One biased qubit and two modes with transverse and anisotropic coupling

With Pauli matrices X, Y, Z and untruncated oscillators a and b, in units of a's quantum,
H = 0.1X + 0.5Z + a†a + 0.5b†b + 0.4X(a + a†) + [(0.6X + 0.3iY)b† + h.c.].
Bound the ground energy E from below, by sums of squares and by constraints on the ground state's moments.

Bounds are rounded outwards (lower ones down, upper ones up). Gaps and percentages come from the printed numbers, unless stated otherwise.

H is real. A Ritz state with up to 12 quanta gives E ≤ −1.13832144, which is S ≈ 0.628 below the uncoupled level at −0.510. Dropping the squares A†A with A = 0.4X + a and 0.5A†A with A = 1.2X + 0.6iY + b leaves −1.06 + 0.1X + 1.22Z, so E ≥ −2.2841, a gap of 1.8 S.

Any other squares A†A may be dropped too, if what remains acts on the qubit alone. Letting A combine a, a†, b, b† and qubit operators of the same symmetry gives −1.3690, closing 80% of that gap. Further terms in A, the best pair first, with the runners-up in brackets:
Zb and Zb†: −1.1904, 95% closed (in their place, the pair with Za would reach about −1.3193 and that with Xb −1.3679).
iYb and iYb†: −1.1696, 97% closed (in their place, the pair with Xb would reach about −1.1717 and that with Xa −1.1860).
Za and Za†: −1.1657, 98% closed (in their place, the pair with Xb would reach about −1.1689 and that with iYa −1.1690).

Pruned and rounded, such a certificate is H = R + Σ Qᵢⱼvᵢ†vⱼ, with Q positive semidefinite and given by its lower triangle:
v = (X, iY, Z, a, b, b†, Zb, Zb†),
Q = [0.63; −0.3, 0.52; −0.03, 0.05, 0.04; 0.4, 0, 0, 1; 0.17, 0.04, 0.03, 0, 0.18; 0.12, −0.14, −0.03, 0, −0.01, 0.07; 0.01, 0.18, −0.03, 0, 0.05, 0, 0.19; −0.11, 0.13, 0.03, 0, 0, −0.05, 0.01, 0.06].
Expanding reproduces H's terms with oscillators, here up to adjoints:
Xa: 0.4
Xb: 0.17 + 0.12 + 0.18 + 0.13 = 0.6
iYb: −0.01 − 0.11 − 0.04 − 0.14 = −0.3
a†a: 1
b†b: 0.18 + 0.07 + 0.19 + 0.06 = 0.5
b: −0.03 + 0.03 = 0
Zb: 0.03 − 0.03 = 0
b²: −0.01 + 0.01 = 0
Zb†b: 2·0.05 − 2·0.05 = 0
What remains is R = −1.32, so E ≥ −1.32. This short version closes 84% of the first gap.

Allowing every A that is linear in the oscillators is the same as minimizing ⟨H⟩ over moments of degree 2 with all ⟨A†A⟩ ≥ 0, and gives −1.1633. An eigenstate also has ⟨[H, O]⟩ = 0, which that optimum violates. Of the most violated cases, these four gain most, with shares from unrounded bounds:
[H, Xb] = −0.6 + 0.3Z − 0.5Xb + iYb − 0.6(Zb² − Zb†b) has the mean 0.15. Imposed alone, it closes 45% of what is left.
[H, Zb] = −0.3X − 0.6iY − 0.2iYb − 0.5Zb − 0.8i(Yab + Ya†b) + 0.6(Xb² − Xb†b) − 1.2i(Yb² + Yb†b) has the mean 0.11. Imposed alone, it closes 9.5% of what is left.
[H, iYb] = 0.3 − 0.6Z + Xb − 0.5iYb − 0.2Zb − 0.8(Zab + Za†b) − 1.2(Zb² + Zb†b) has the mean 0.18. Imposed alone, it closes 6.2% of what is left.
[H, Xa] = −0.4 − Xa + iYa − 0.6(Zab − Zb†a) has the mean 0.053. Imposed alone, it closes 5.9% of what is left.
A ground state has ⟨O†[H, O]⟩ ≥ 0 as well, since O cannot lower its energy. The cases that limit the fourth moments are
O = a²: ⟨0.8Xa†²a + 2a†²a²⟩ ≤ 0.
O = ab: ⟨0.6Xa†b†a + 0.3iYa†b†a + 0.4Xa†b†b + 1.5a†b†ab⟩ ≤ 0.
O = b²: ⟨1.2Xb†²b + 0.6iYb†²b + b†²b²⟩ ≤ 0.

In the table O runs over the products whose commutator fits the degree, and ⟨Oᵢ†[H, Oⱼ]⟩ is a positive matrix.
constraints | moments | lower bound | gap/S | time
degree 2: squares | 32 | −1.1633 | 0.040 | 20 ms
and [H, O] | 32 | −1.1419 | 0.0057 | 20 ms
and O†[H, O] | 32 | −1.1419 | 0.0057 | 30 ms
degree 4: squares alone | 145 | −1.1633 | 0.040 | 0.1 s
and O†[H, O] for O = a², ab, b² | 145 | −1.1429 | 0.0073 | 70 ms
and [H, O] | 145 | −1.13878 | 7.3e-4 | 90 ms
and O†[H, O] | 145 | −1.13832200 | 8.9e-7 | 0.2 s
Squares of degree 4 alone gain nothing, as their quartic terms cannot cancel. The solver's residuals are bounded with the ground state's ‖aᵏψ‖ ≤ 0.4ᵏ and ‖bᵏψ‖ ≤ 1.8ᵏ, which follow from taking those powers for O. Maximizing ⟨H⟩ under the last row's constraints gives E ≤ −1.138301 with no trial state.

With ⟨H⟩ held below the Ritz bound, the sixth row encloses these moments of the equal mixture of ground states:
moment | first row's optimum (uncertified) | proved
⟨X⟩ | −0.457 | [−0.76, −0.71]
⟨Z⟩ | −0.401 | [−0.410, −0.400]
⟨Xa⟩ | −0.331 | [−0.316, −0.311]
⟨Xb⟩ | −0.952 | [−0.93, −0.90]
⟨iYb⟩ | 0.182 | [0.172, 0.176]
⟨a²⟩ | 0.132 | [0.124, 0.127]
⟨a†a⟩ | 0.118 | [0.110, 0.114]
⟨b†b⟩ | 0.961 | [0.92, 0.97]